An off-centre donor in a parabolic well and a perpendicular magnetic field

The confinement has ω_z = 4, and B = 3 lies along z. In effective atomic units and without spin, H = ½(p + A)² + 8(z − 2)² − 1/r, with A = (−1.5y, 1.5x, 0). Enclose E, the lowest level with L_z = m = −1, in the 3D continuum.

Bounds, including intermediate ones, are rounded outwards (lower ones down, upper ones up). Gaps and percentages come from the printed numbers.

In this sector H = H₀ − 1/r with H₀ = ½p² + 1.125ρ² + 8z² − 32z + 30.5, where ρ² = x² + y². Its transverse frequency is 1.5. Its spectrum in the sector starts at E₀ = 2·1.5 + 0.5·4 − 1.5 = 3.5.

Dropping the harmonic terms leaves the Coulomb level n = 2, so E ≥ −1/8 − 1.5. By the diamagnetic inequality, 0.21(p + A)² − 1/r ≥ −0.5/0.42. The rest of H is at least 2.3931, so E ≥ 1.2026. The tangent 1.125ρ² ≥ 1.4309 − 0.455/ρ² turns |m| = 1 into 0.3 and n into 1.3, so dropping the well in z, E ≥ −0.3650. Giving 0.105p² to the attraction puts its level n = 2 at −0.125/0.21. Then H₀ − 0.105p² starts at 5·√0.79 − 1.5 ≥ 2.9440. Together, E ≥ 2.3487. From above, the trial function r e^(−λr) with nℓ = 2p has ⟨H⟩ = 0.5λ² − 0.5λ + 30.5 + 18.75/λ², and λ = 2.6 gives E ≤ 35.3537.

To prove E ≥ ε, show that H − ε has no negative eigenvalue. For a share t of the kinetic energy, write H − ε = [t(p² + λ²)/2 − 1/r] + W. The bracket is diagonal in the Sturmians, which are Coulomb functions with the common exponent λ and ⟨1/r⟩ = 1. Its entries are tλn − 1, with n = radial nodes + ℓ + 1, so only the first few are negative. If W ≥ 0, then W ≥ WP(PWP)⁻¹PW for any projector P (Aronszajn), and with P on a few Sturmians that leaves a finite matrix. For one function φ, with w = ⟨s, Wφ⟩ on each Sturmian s, the determinant changes sign, so that one negative eigenvalue is lifted, if ⟨φ, Wφ⟩ + Σw²/(tλn − 1) < 0. Sturmians left out of a table have w = 0.

Take t = 0.16, λ = 2.5 and ε = 2.58. Then H₀ − 0.08p² starts at 5·√0.84 − 1.5 ≥ 3.0825. That is at least ε + tλ²/2 = 3.08, so W ≥ 0. For the single Sturmian φ with nℓ = 2p,
  Wφ = [4.2/r + 24.795 + 1.125ρ² + 8z² − 32z]φ.
The table has each operator's element between s and φ at λ = 1. By scaling, w is their sum with the weights 24.795/2.5 = 9.918, 1.125/2.5³ = 0.072, 8/2.5³ = 0.512 and −32/2.5² = −5.12, plus 4.2 for s = φ.
s (nℓ) | overlap | ρ² | z² | z | w | tλn − 1 | w²/(tλn − 1)
2p | 2 | 12 | 3 | 0 | 26.44 | −0.2 | −3495
3p | −1 | −18 | −9/2 | 0 | −13.52 | 0.2 | 914.0
3d | 0 | 0 | 0 | 3 | −15.36 | 0.2 | 1180
4p | 0 | 18√10/5 | 9√10/10 | 0 | 2.277 | 0.6 | 8.641
4d | 0 | 0 | 0 | −√6/2 | 6.271 | 0.6 | 65.54
4f | 0 | −8√15/5 | 8√15/5 | 0 | 2.727 | 0.6 | 12.39
5p | 0 | −6√5/5 | −3√5/10 | 0 | −0.5367 | 1 | 0.2880
5f | 0 | 2√30/5 | −2√30/5 | 0 | −0.9640 | 1 | 0.9293
The last column and ⟨φ, Wφ⟩ = 26.44 add up to −1300 < 0. That lifts the bracket's only negative entry, so E ≥ 2.58.

Now P takes all Sturmians with n ≤ N. The upper bound is Rayleigh–Ritz's in the same shells, with its own λ, and both are checked in interval arithmetic.
N | functions | λ | t | lower | upper | gap/binding | seconds, given λ
2 | 1 | 2.7 | 0.14 | 2.6 | 36 | 75 | 0.01
3 | 3 | 2.9 | 0.101 | 2.8 | 18 | 34 | 0.02
4 | 6 | 3 | 0.078 | 2.95 | 8.8 | 13 | 0.02
6 | 15 | 4 | 0.0442 | 3.03 | 4.4 | 3.1 | 0.02
8 | 28 | 5 | 0.03 | 3.049 | 3.43 | 0.85 | 0.01
11 | 55 | 4 | 0.04249 | 3.0527 | 3.087 | 0.077 | 0.06
15 | 105 | 5 | 0.02974 | 3.05333 | 3.0550 | 0.0037 | 0.1
21 | 210 | 5 | 0.02974 | 3.053338 | 3.0533804 | 9.5e-5 | 0.4
29 | 406 | 10 | 0.008506 | 3.05337209 | 3.05337252 | 9.6e-7 | 1
The binding energy obeys 0.44662748 ≤ E₀ − E ≤ 0.44662791, and relative gaps use its lower end. The earlier lower bounds fall short of the best upper one by 1050% (free atom), 414% (diamagnetic inequality), 765% (tangent), 158% (shared kinetic energy) and 106% (one-function projection). For a host like GaN (mass 0.22, permittivity 9.5) the energy unit is 66.3 meV, so this level lies about 29.6 meV below E₀ at 378 T.

Keeping only the lowest angular momenta, at N = 21 and the same λ, with t searched afresh:
max ℓ | its weight in ψ at N = 29 (uncertified) | lower | upper
1 | 0.0742 | 2.4 | 35
2 | 0.2293 | 2.7 | 16
3 | 0.3070 | 2.86 | 7.5
4 | 0.2375 | 2.97 | 4.6
5 | 0.1135 | 3.031 | 3.52

The best Ritz function's moments (uncertified), with the first trial's in brackets, are ⟨1/r⟩ ≈ 0.448 (1.30), ⟨ρ²⟩ ≈ 1.31 (0.888), ⟨z²⟩ ≈ 4.08 (0.222) and ⟨z⟩ ≈ 1.99 (0).

Other levels, bounded the same way:
sector | level | lower | upper | level − E ≥ | ≤
m = 0 | 1 | 3.02081 | 3.02082 | −0.03257 | −0.03255
m = −2 | 1 | 3.08013 | 3.08014 | 0.02675 | 0.02677
m = −3 | 1 | 3.10263 | 3.10264 | 0.04925 | 0.04927

Varying a factor on the confining frequencies:
factor | E₀ | binding at least | at most
0.3 | 2.1 | 0.48007 | 0.48008
0.7 | 2.9 | 0.45125 | 0.45126
1 | 3.5 | 0.44662 | 0.44663
1.4 | 4.3 | 0.44385 | 0.44387